Weighted clusters for the spin-1/2 Heisenberg model in a field on a bond-depleted simple cubic lattice, J = (1, 1, 0.2, 0.5), h = 1

Spins 1/2 sit on an infinite simple cubic lattice with 1/3 of its bonds removed. Its 3D cell has three sites (A1, A2, B), and A1(1,0,0) is A1 shifted by (1,0,0) cells. Each cell's six bonds form four symmetry classes:
class 1, J₁ = 1: A1–A1(1,0,0), A2–A2(1,0,0) (making chains)
class 2, J₂ = 1: A1–B(0,0,−1), A2–B (making three-site paths)
class 3, J₃ = 0.2: A1–A2(0,−1,0) (making dimers)
class 4, J₄ = 0.5: A1–A2 (making dimers)
H = Σ J Sᵢ·Sⱼ − h Σ Sᶻᵢ counts each bond once, with h = 1 and ħ = 1. Bound the ground-state energy per site, e.

Bounds are rounded outwards (lower ones down, upper ones up), and the levels in the term-by-term sum down. Unless stated otherwise, gaps and percentages come from the printed numbers.

Let c₁, c₂, c₃, c₄ be the means of ⟨S·S⟩ over each class and m(A), m(B) those of ⟨Sᶻ⟩ over each letter's sites. Then e = (2/3)c₁ + (2/3)c₂ + (1/15)c₃ + (1/6)c₄ − (2/3)m(A) − (1/3)m(B). Let each bond take the field (10/37)|J| from an A site and 0.5 |J| from a B site. One bond splits by its total Sᶻ, with levels −0.75, 0.25, −3/148, 77/148 in class 1; −0.25 ± √(0.5² + (17/148)²), −5/37, 47/74 in class 2; −0.15, 0.05, −3/740, 77/740 in class 3; −0.375, 0.125, −3/296, 77/296 in class 4. Term by term, e ≥ −(2/3) × 0.75 − (2/3) × 0.7631 − (1/3) × 0.15 − (1/3) × 0.375 > −1.1838.

Any state bounds e from above. These repeat a unit along the given cell vectors, perhaps with commuting or disjoint gates on top, so that interval arithmetic can evaluate them on the infinite lattice.
optimized unit | repeated by | e ≤
six unentangled spins | (2,0,0) (1,0,−1) (0,1,0) | −0.4847
six spins with 12 commuting gates exp(−iθSᶻSᶻ), one a bond, in local axes | (2,0,0) (1,0,−1) (0,1,0) | −0.5836
two 12-site clusters | (2,1,0) (1,−1,1) (1,−2,−1) | −0.5787
one 16-site and one 2-site cluster joined by two 4-site and one 3-site gate | (2,1,0) (1,0,1) (1,−2,−1) | −0.5930

For Anderson's cluster bound, spread one cell's total couplings, 2 for c₁, 2 for c₂, 0.2 for c₃, 0.5 for c₄, −2 for m(A) and −1 for m(B), over the matching terms in a cluster, to make an operator W. Averaged over its symmetry copies, ⟨W⟩ = 3e in the ground state, so e ≥ λ/3 for its lowest eigenvalue λ. The weights can be tuned, and other terms added with weights that cancel over equivalent places, since neither changes that average. These are five of 38 clusters tried with tuned weights, each the best trade-off of bound and simplicity in its size range, except IV, picked as a weaker contrast:
I, a class-2 bond with its five neighbours and one further site: A1, B(0,0,−1), A2, A2(0,−1,0), A2(0,0,−1), A1(0,−1,0), A1(1,0,0), A1(−1,0,0)
II, a class-2 bond with its five neighbours and three further sites: A1, B(0,0,−1), A2, A2(0,−1,0), A2(0,0,−1), A1(0,1,0), A1(1,0,0), A1(−1,0,0), A2(1,0,0), A2(−1,0,0)
III, a class-4 bond with its eight neighbours and two further sites: A1, A2, A1(0,1,0), A2(0,−1,0), B, B(0,0,−1), A1(0,0,1), A2(0,0,−1), A1(1,0,0), A1(−1,0,0), A2(1,0,0), A2(−1,0,0)
IV, a class-4 bond with its eight neighbours and two further sites: A1, A2, A1(0,1,0), A2(0,−1,0), B, B(0,0,−1), A1(0,−1,0), A2(0,1,0), A1(1,0,0), A1(−1,0,0), A2(1,0,0), A2(−1,0,0)
V, a class-4 bond with its eight neighbours and four further sites: A1, A2, A1(0,1,0), A2(0,−1,0), B, B(0,0,−1), A1(0,0,1), A2(0,0,−1), A1(1,0,0), A1(−1,0,0), A2(1,0,0), A2(−1,0,0), B(0,−1,0), B(0,1,−1)

The table has certified lower bounds on e, with the number of free weights in brackets. The gap is from a row's best bound to the best trial state's energy, relative to that energy's magnitude, 0.5930.
cluster | sites | bonds by class | equal weights | tuned weights | added pair terms | added three-site terms | gap | seconds
I | 8 | 2+2+1+2 | −0.8632 | −0.6593 (7) | −0.6561 (13) | −0.6558 (22) | 11% | 0.7
II | 10 | 4+2+2+3 | −0.8353 | −0.6571 (10) | −0.6477 (28) | −0.6463 (97) | 9.0% | 9
III | 12 | 4+4+2+3 | −0.7890 | −0.6489 (5) | −0.6452 (9) | −0.6447 (14) | 8.7% | 3
IV | 12 | 4+2+2+5 | −0.9010 | −0.6681 (5) | −0.6647 (13) | −0.6643 (33) | 12% | 4
V | 14 | 4+6+2+3 | −0.7544 | −0.6484 (7) | −0.6440 (17) | not run | 8.6% | 11
On V, tuned weights close 66% of the gap from −0.7544 and added pair terms 2.7%. The 10 sites of II beat the 12 of IV by 0.018.

Number the sites of III from 1 to 12. Each row's terms share its weight evenly.
for | terms | equal weight | mean in a ground state of that W | tuned weight
c₁ | 1–9, 1–10, 2–11, 2–12 | 2 | −0.465 | 2
c₂ | 1–6, 2–5 | 1 | −0.241 | 1.55
c₂ | 5–7, 6–8 | 1 | −0.609 | 0.45
c₃ | 1–4, 2–3 | 0.2 | −0.137 | 0.2
c₄ | 1–2 | 1/6 | −0.049 | 0.58
c₄ | 9–11, 10–12 | 1/3 | 0.045 | −0.08
m(A) | 1, 2 | −0.4 | −0.187 | −1.44
m(A) | 3, 4 | −0.4 | 0.497 | −0.03
m(A) | 7, 8 | −0.4 | −0.267 | −0.23
m(A) | 9, 10, 11, 12 | −0.8 | 0.339 | −0.3
m(B) | 5, 6 | −1 | 0.278 | −1
Equal weights let m(A) be −0.267 on site 7 but 0.497 on the equivalent site 3. Tuning gives these two terms the weights −0.12 and −0.015, and both means become 0.072 in a mixture of the tuned W's lowest states. For total Sᶻ = −1, 0, 1, 2, 3, W's lowest levels are −1.9104, −1.9359, −1.9468, −1.9460, −1.9264, and no other sector goes below the least of them. With these rounded weights, interval Cholesky factorization proves W ≥ −1.9469, so e ≥ −0.6490. The table's −0.6489 comes from a separate certificate, with the weights tuned to seven decimals.

That optimum still tells apart operators that the lattice makes equivalent. Added terms equalize the sets (a) and (b) in turn, each the best of up to four tried, using two of the four further free weights.
set | added terms | mean just before its turn | weight
(a) | SˣSˣ + SʸSʸ on 1–2 | −0.158 | 0.43
(a) | SˣSˣ + SʸSʸ on 9–11, 10–12 | −0.192 | −0.43
(b) | SˣSˣ + SʸSʸ on 1–6, 2–5 | −0.270 | 0.45
(b) | SˣSˣ + SʸSʸ on 5–7, 6–8 | −0.273 | −0.45
The eleven earlier weights are now 2, 1.24, 0.76, 0.2, 0.28, 0.22, −1.31, −0.03, −0.32, −0.34, −1. With this rounding, W ≥ −1.9356, so e ≥ −0.6452, a gain of 0.0038. With unrounded weights, the two steps bring 93% and 7% of the gain.

The best lower bound is the table's entry for V with added pair terms, whose certificate isn't printed. So −0.6440 ≤ e ≤ −0.5930, which is 0.1083 to 0.1593 below the unentangled state's −0.4847. Diagonalizing 12 sites with periods (2,1,0) (1,0,1) (1,−1,−1) gives an uncertified −0.6200.
uncertified mean | optimum of cluster V | best trial state | difference × coefficient in e
c₁ | −0.3839 | −0.3294 | 0.0363
c₂ | −0.3418 | −0.3098 | 0.0213
c₃ | −0.1518 | −0.1472 | 0.0003
c₄ | −0.1802 | −0.1696 | 0.0018
m(A) | 0.0733 | 0.0792 | −0.0039
m(B) | 0.2134 | 0.2280 | −0.0049
The last column adds up to 0.0509, which differs from cluster V's gap of 0.0510 owing to rounding.

Retuning cluster III, without added terms, at other values of h gives these bounds, beside some of its uncertified means:
h | e ≥ | m(A) | m(B)
0.25 | −0.5977 | 0.01 | 0.03
0.5 | −0.6065 | 0.03 | 0.08
0.75 | −0.6234 | 0.06 | 0.14
1.25 | −0.6834 | 0.10 | 0.28
1.5 | −0.7272 | 0.12 | 0.33
2 | −0.8377 | 0.18 | 0.40
Used as a trial state at another h, the original ground state has energy e + (−(2/3)m(A) − (1/3)m(B))(h − 1), which can't be below that row's bound. Since e ≤ −0.5930, h = 2 gives (2/3)m(A) + (1/3)m(B) ≤ (−0.8377 + 0.5930)/(−1) ≤ 0.245 and h = 0.25 gives (2/3)m(A) + (1/3)m(B) ≥ (−0.5977 + 0.5930)/0.75 ≥ −0.007.